Casimir bounds for Ni₈Mn₂ as a pentagonal prism

Sites 1, 3…8, 10 are Ni²⁺ (s = 1); sites 2, 9 are Mn²⁺ (s = 5/2). H = Σ J Sᵢ·Sⱼ over 15 bonds (model values, cm⁻¹):
J = 20 on 1–5, 3–4, 4–5, 6–7, 6–10, 7–8
J = 12 on 1–2, 1–6, 2–3, 3–8, 5–10, 8–9, 9–10
J = 4 on 2–7, 4–9
Bound E₀, the lowest of its 236,196 energies, by splitting H into solvable pieces.

Bounds, including those in the coupled state's steps, are rounded outwards (lower ones down, upper ones up). Gaps, the slack and its shares come from the printed numbers.

If H is a sum of pieces, E₀ is at least the sum of their lowest eigenvalues. S(A) sums the spins on the sites A, so S(A)² = Σ s(s+1) + 2Σ Sᵢ·Sⱼ. Two such spins of sizes a and b, coupled to c (written a ⊗ b → c), have S(A)·S(B) = [c(c+1) − a(a+1) − b(b+1)]/2. Images are under (1 10)(2 9)(3 8)(4 7)(5 6).

Minimizing each bond, E₀ ≥ −4×12×1×(5/2 + 1) − 6×20×1×(1 + 1) − 3×12×1×(1 + 1) − 2×4×1×(5/2 + 1) = −508. That would need S₁·S(2,5,6) = −3.5 − 2×2 = −7.5, below its minimum −5.5.

A star is a site with some of its neighbours. A linear program shares the couplings among stars:
  12 S₁·S(2,5,6) ≥ −12×1×(9/2 + 1) = −66; likewise S₁₀·S(5,6,9)
  6 S₃·S(2,4,8) ≥ −6×1×(9/2 + 1) = −33; likewise S₈·S(3,7,9)
  6 S₃·S(2,4) ≥ −6×1×(7/2 + 1) = −27; likewise S₈·S(7,9)
  8 S₄·S(3,5) ≥ −8×1×(2 + 1) = −24; likewise S₇·S(6,8)
  4 S₄·S(5,9) ≥ −4×1×(7/2 + 1) = −18; likewise S₇·S(2,6)
  8 S₅·S(1,4) ≥ −8×1×(2 + 1) = −24; likewise S₆·S(7,10)
Pairs in several pieces get their full J: 12 + 8 = 20 on 1–5; 2×6 = 12 on 2–3, 3–8; 8 + 2×6 = 20 on 3–4; 2×8 + 4 = 20 on 4–5 (and pairs equivalent by symmetry). So E₀ ≥ −2×66 − 2×33 − 2×27 − 2×24 − 2×18 − 2×24 = −384. Bicliques such as S(1,7)·S(2,6) gain nothing.

Any state's mean energy bounds E₀ from above. A collinear state with 2, 4, 6, 8, 10 down frustrates 1–5, 6–10 and gives −4×30 − 4×20 − 3×12 − 2×10 + 2×20 = −216. In a coupled state Sᵢ acts as gᵢS(A) (projection theorem), with g = 1 at first. Joining A to B adds the energy K times the product S(A)·S(B), where K = Σ J gᵢgⱼ over the bonds between them:
  Align S(1,7) to 2: g = 1/2.
  Align S(2,8) to 7/2: g = 2/7 for s = 1 and 5/7 for s = 5/2.
  Align S(3,9) to 7/2: g = 2/7 for s = 1 and 5/7 for s = 5/2.
  Align S(4,10) to 2: g = 1/2.
  S(1,7) with S₆, 2 ⊗ 1 → 1: product (2 − 6 − 2)/2 = −3, K = 12×(1/2) + 20×(1/2) = 16, energy −48; g scales by (6 − 3)/2 = 3/2 and −1/2.
  S(1,6,7) with S(2,8), 1 ⊗ 7/2 → 5/2: product (8.75 − 2 − 15.75)/2 = −4.5, K = 12×(5/7)×(3/4) + 4×(5/7)×(3/4) + 20×(2/7)×(3/4) = 90/7, energy −405/7; g scales by (2 − 4.5)/8.75 = −2/7 and 9/7.
  S(4,10) with S₅, 2 ⊗ 1 → 1: product (2 − 6 − 2)/2 = −3, K = 20×(1/2) + 12×(1/2) = 16, energy −48; g scales by (6 − 3)/2 = 3/2 and −1/2.
  S(1,2,6,7,8) with S(4,5,10), 5/2 ⊗ 1 → 7/2: product (15.75 − 8.75 − 2)/2 = 2.5, K = 20×(−1/2)×(−3/14) + 20×(1/7)×(3/4) = 30/7, energy 75/7; g scales by (8.75 + 2.5)/15.75 = 5/7 and 2/7.
  S(1,2,4…8,10) with S(3,9), 7/2 ⊗ 7/2 → 0: product (0 − 15.75 − 15.75)/2 = −15.75, K = 12×(2/7)×(225/343) + 20×(3/14)×(2/7) + 4×(3/14)×(5/7) + 12×(90/343)×(2/7) + 12×(90/343)×(5/7) + 12×(3/14)×(5/7) > 9.0712, energy < −142.87.
So E₀ ≤ −2×48 − 405/7 + 75/7 − 142.87 < −286.01, with S = 0.

method | certified E₀ | relative gap to −317.30
15 bonds | ≥ −508.00 | 60%
+ 40 stars | ≥ −384.00 | 21%
+ 5 bicliques | ≥ −384.00 | 21%
+ mixtures of S(A)², S(B)², S(A)·S(B) (0.7 s) | ≥ −344.18 | 8.5%
SDP, ⟨O†O⟩ ≥ 0 for O linear in the spins (25 moments, <0.1 s) | ≥ −462.79 | 46%
SDP, O quadratic (560 moments, 0.3 s) | ≥ −325.46 | 2.6%
collinear | ≤ −216.00 | 32%
coupled | ≤ −286.01 | 9.9%
matrix-product state (75 multiplets kept, S = 1, 1 s) | ≤ −317.30 | 0

Uncertified ⟨Sᵢ·Sⱼ⟩, averaged over images, in the matrix-product state (coupled state in brackets): −2.57 (−2.41) on 1–2, −0.93 (0.27) on 1–5, −1.10 (−1.50) on 1–6, −2.96 (−2.95) on 2–3, −2.62 (−2.41) on 2–7, −0.95 (−0.96) on 3–4, −1.01 (−1.18) on 3–8, −1.25 (−1.50) on 4–5. The last split's slack, −317.3 + 384 = 66.7, divides among its pieces by how far their means in that state (from unrounded correlations) exceed their minima:
piece | mean | minimum | share with images
12 S₁·S(2,5,6) | −55.2 | −66 | 32%
8 S₅·S(1,4) | −17.4 | −24 | 20%
8 S₄·S(3,5) | −17.6 | −24 | 19%
6 S₃·S(2,4,8) | −29.5 | −33 | 10%
6 S₃·S(2,4) | −23.5 | −27 | 10%
4 S₄·S(5,9) | −15.5 | −18 | 7%
Rounding makes the shares total 98%.